Thermal correlation of the spin-½ XXZ model on the trimerized chain at T = 8

The infinite trimerized chain has sites A, B and C in each cell (x). With a bare letter meaning cell 0, the bonds of type 1 are the translates of A–B and B–C; those of type 2 are the translates of A–C(−1). Each site has Pauli matrices X, Y, Z, and H is the sum of −XᵢXⱼ − YᵢYⱼ − 4 ZᵢZⱼ over bonds of type 1 and −(1/2) XᵢXⱼ − (1/2) YᵢYⱼ − 2 ZᵢZⱼ over bonds of type 2. Bound ⟨Z₁Z₂⟩, where spin 1 is on A and spin 2 is on B, in any equilibrium state at temperature T = 8 that has all of H's symmetries.

Bounds are rounded outwards (lower ones down, upper ones up), unless marked "about". Gaps come from the printed numbers.

In equilibrium no local operator a can lower the free energy, which gives the energy–entropy balance ⟨a†[H,a]⟩/T ≥ ⟨a†a⟩ ln(⟨a†a⟩/⟨aa†⟩). The right side is convex, and so at least its tangent (1 + t)⟨a†a⟩ − c⟨aa†⟩ whenever c ≥ eᵗ.

Number the nearby sites 3 = C(−1), 4 = C. Then [H, X₁] = 2iZ₁Y₂ − 8iY₁Z₂ + iZ₁Y₃ − 4iY₁Z₃ and [H, Z₁] = 2iY₁X₂ − 2iX₁Y₂ + iY₁X₃ − iX₁Y₃, and so on. Symmetry, with complex conjugation, reduces the averages needed below to m₁ = ⟨Z₁Z₂⟩, m₂ = ⟨X₁X₂⟩, m₃ = ⟨Z₁Z₄⟩, m₄ = ⟨X₁X₃⟩, m₅ = ⟨Z₁Z₃⟩, m₆ = ⟨Z₂Z₃⟩, m₇ = ⟨X₁X₄⟩ and m₈ = ⟨X₂X₃⟩. Each inequality is scaled to whole numbers.

For a lower bound:
a = X₁X₂ − Y₁Y₂ has ⟨a†a⟩ = 2 + 2m₁, ⟨aa†⟩ = 2 + 2m₁ and ⟨a†[H,a]⟩ = 16m₁ + 4m₂ + 16m₃ + 2m₄ + 8m₅ + 8m₆, and with t = 0, c = 1 gives 8m₁ + 2m₂ + 8m₃ + m₄ + 4m₅ + 4m₆ ≥ 0.
a = X₂ + X₁ + iY₁Z₂ + iZ₁Y₂ has ⟨a†a⟩ = 4 − 4m₁ + 8m₂, ⟨aa†⟩ = 4 + 4m₁ and ⟨a†[H,a]⟩ = −24 + 40m₁ − 40m₂ − 16m₃ + 4m₄ + 8m₅ − 8m₆ + 8m₇ + 4m₈, and with t = 0, c = 1 gives −6 + 26m₁ − 26m₂ − 4m₃ + m₄ + 2m₅ − 2m₆ + 2m₇ + m₈ ≥ 0.
a = X₁ + iY₁Z₂ has ⟨a†a⟩ = 2 − 2m₁, ⟨aa†⟩ = 2 + 2m₁ and ⟨a†[H,a]⟩ = −16 + 16m₁ + 12m₂ + 2m₄ + 8m₅ − 8m₆, and with t = −1/4, c = 11/14 gives −54 + 142m₁ + 42m₂ + 7m₄ + 28m₅ − 28m₆ ≥ 0.
The positive operator (1 + Z₂Z₃)(1 − Z₁Z₃) gives 1 − m₁ − m₅ + m₆ ≥ 0.
The positive operator (1 − X₁X₃)(1 − Y₁Y₃) gives 1 − 2m₄ − m₅ ≥ 0.
Added with weights 2, 5, 3, 82, 14, these make −96 + 490m₁ − 4m₃ + 6m₅ − 4m₆ + 10m₇ + 5m₈ ≥ 0. As no m exceeds 1 in size, m₁ ≥ 67/490, about 0.137.

For an upper bound:
a = X₁ − iY₁Z₂ has ⟨a†a⟩ = 2 + 2m₁, ⟨aa†⟩ = 2 − 2m₁ and ⟨a†[H,a]⟩ = 16 + 16m₁ + 4m₂ + 2m₄ + 8m₅ + 8m₆, and with t = 3/2, c = 9/2 gives 24 − 48m₁ + 2m₂ + m₄ + 4m₅ + 4m₆ ≥ 0.
a = X₂ − X₁ + iY₁Z₂ − iZ₁Y₂ has ⟨a†a⟩ = 4 + 4m₁, ⟨aa†⟩ = 4 − 4m₁ − 8m₂ and ⟨a†[H,a]⟩ = 40 + 56m₁ + 8m₂ + 16m₃ + 4m₄ + 8m₅ + 8m₆, and with t = 2, c = 15/2 gives 46 − 70m₁ − 118m₂ + 4m₃ + m₄ + 2m₅ + 2m₆ ≥ 0.
The positive operator (1 − Z₂Z₃)(1 − Z₁Z₃) gives 1 + m₁ − m₅ − m₆ ≥ 0.
Added with weights 47, 1, 190, these make 1364 − 2136m₁ − 24m₂ + 4m₃ + 48m₄ ≥ 0. As no m exceeds 1 in size, m₁ ≤ 60/89, about 0.674.

Imposing this for every a on k connected sites, at 12 equally spaced t up to ±1.375, with stationarity and positive density matrices on k + 1 sites, is a semidefinite program. Gaps are relative to a 14-site cluster's uncertified 0.45.
k | shapes of k sites | unknown averages | m₁ ≥ | m₁ ≤ | gap | time
1 | 2 | 4 | −0.148 | 1.000 | 255% | 0.3 s
2 | 2 | 8 | 0.250 | 0.598 | 77% | 0.2 s
3 | 2 | 32 | 0.378 | 0.524 | 32% | 0.9 s
4 | 2 | 89 | 0.417 | 0.478 | 14% | 18 s

At k = 4, the range is [−0.962, 1.000] without the balance inequalities, [0.417, 1.000] with only the negative t, [0.292, 0.478] with only the positive t, and [0.411, 0.493] with four t up to ±1.125. Leaving out stationarity gives [0.414, 0.479]. At other temperatures, with the t spaced to suit, it is [0.122, 0.125] at T = 32, [0.233, 0.248] at T = 16, [0.638, 0.809] at T = 4 and [0.840, 0.988] at T = 2.